Diffusion coefficient of a two-lane exclusion process

Each site of an infinite chain is a rung, with no particle (0), one in the upper (U) or lower (L) lane, or both (2). Strings of adjacent sites change at these rates:
U0 ⇌ 0U: 2 both ways
UL ⇌ 02: 1 both ways
20 ⇌ LU: 1 both ways
2L ⇌ L2: 1/2 both ways
U ⇌ L: 1/2 forward, 1/4 back
In equilibrium the sites are independent, and 0, U, L, 2 have probabilities 1/6, 1/6, 1/3, 1/3. Particles are conserved, so there is no gap: if nothing else is conserved, hydrodynamics predicts that a wave of small wave number k relaxes at the rate Dk². Bound the Green–Kubo coefficient D.

Bounds are rounded outwards (lower ones down, upper ones up). Percentages come from the printed bounds, and the one after “at least” is rounded down.

The density is 7/6, and the particle number's variance per site is χ = 17/36. By the Varadhan–Spohn formula, Dχ is the infimum of ΣPc(d + δG)². The sum is over the forward moves, of probability P, rate c and particle displacement d, and δG is the change in any weighted count G of local patterns. G = 0 gives Dχ ≤ (1/36)(2) + (1/18) + (1/18) + (1/9)(1/2) = 2/9, so D ≤ 8/17.

Upper bounds. Let N count a pattern, with * for any site. Scaling one count optimally removes b²/A, where b = ΣPc·d·δG and A = ΣPc·δG². For G = N(2U) − N(U2), the flux Pc splits by (d, δG), apart from (0, 0), as (0, −1): 1/54, (0, 1): 1/54, (1, −2): 1/162, (1, −1): 1/18, (1, 0): 85/648, (1, 1): 1/36, (1, 2): 1/648. The distinct gains from a pattern of up to 2 sites that contains no 0, alone or less its mirror image:
G | b | A | D ≤
N(U2) | 1/54 | 25/324 | 0.4612
N(L2) | −1/54 | 31/324 | 0.4630
N(2U) − N(U2) | −1/27 | 49/324 | 0.4514
N(2L) − N(L2) | 1/27 | 13/81 | 0.4525
Together, N(2U) − N(U2), N(LU) − N(UL) and N(2L) − N(L2) have A = [[98,−48,−56], [−48,117,66], [−56,66,104]]/648 and b = (−1/27, 0, 1/27). The weights −A⁻¹b = (164/793, 188/793, −214/793) remove b·A⁻¹b, and give D ≤ 0.4333.

Lower bounds. Take other reversible rates a, of either sign, on the same moves, such that forward minus backward rates in a window equal h(window less its last site) − h(window less its first). Then ΣPa·δG = 0 for every G, and Cauchy–Schwarz gives Dχ ≥ (ΣPad)²/Σ(Pa²/c).
With each rule padded to 2 sites (an odd extra site goes on the right), take a = 1 for U0→0U, 1 for UL→02, 1 for 20→LU, 1 for 2L→L2, and otherwise 0. Then h = [U] + [2], where brackets test a pattern. So Dχ ≥ (1/4)²/(25/72), and D ≥ 162/425.
With each rule padded to 3 sites (an odd extra site goes on the right), take a = 19 for U00→0U0, 19 for U0U→0UU, 19 for U0L→0UL, 19 for U02→0U2, 13 for UL0→020, 13 for ULU→02U, 13 for ULL→02L, 13 for UL2→022, 13 for 200→LU0, 13 for 20U→LUU, 13 for 20L→LUL, 13 for 202→LU2, 10 for 2L0→L20, 10 for 2LU→L2U, 10 for 2LL→L2L, 10 for 2L2→L22, 4 for 0UU→0LU, 4 for 0UL→0LL, 6 for 0U2→0L2, −4 for UU0→UL0, 2 for UU2→UL2, −4 for LU0→LL0, 2 for LU2→LL2, −6 for 2U0→2L0, −2 for 2UU→2LU, −2 for 2UL→2LL, and otherwise 0. Then h = 19[U*] − 4[UU] − 4[UL] − 6[U2] + 2[LU] + 2[LL] + 3[L2] + 13[2*]. So Dχ ≥ (37/12)²/(3505/72), and D ≥ 0.4135.

Optimizing over all patterns, or all such rates, within a window:
sites | independent choices of a | D ≥ | D ≤ | seconds
2 | 1 | 0.3811 | 0.4333 | 0.01
3 | 3 | 0.4136 | 0.4283 | 0.04
4 | 15 | 0.4178 | 0.4273 | 0.8
5 | 59 | 0.4248 | – | 1

So 0.4248 ≤ D ≤ 0.4273, a width of 0.59% of the upper bound. The uncorrelated estimate G = 0 is too high by at least 10%. With the same rates at other densities (a on 4 sites, G on 3):
density | bound from G = 0 | D ≥ | D ≤
31/110 | 0.6231 | 0.5751 | 0.5904
13/20 | 0.5615 | 0.4940 | 0.5115
45/28 | 0.3951 | 0.3698 | 0.3738
351/190 | 0.3566 | 0.3470 | 0.3484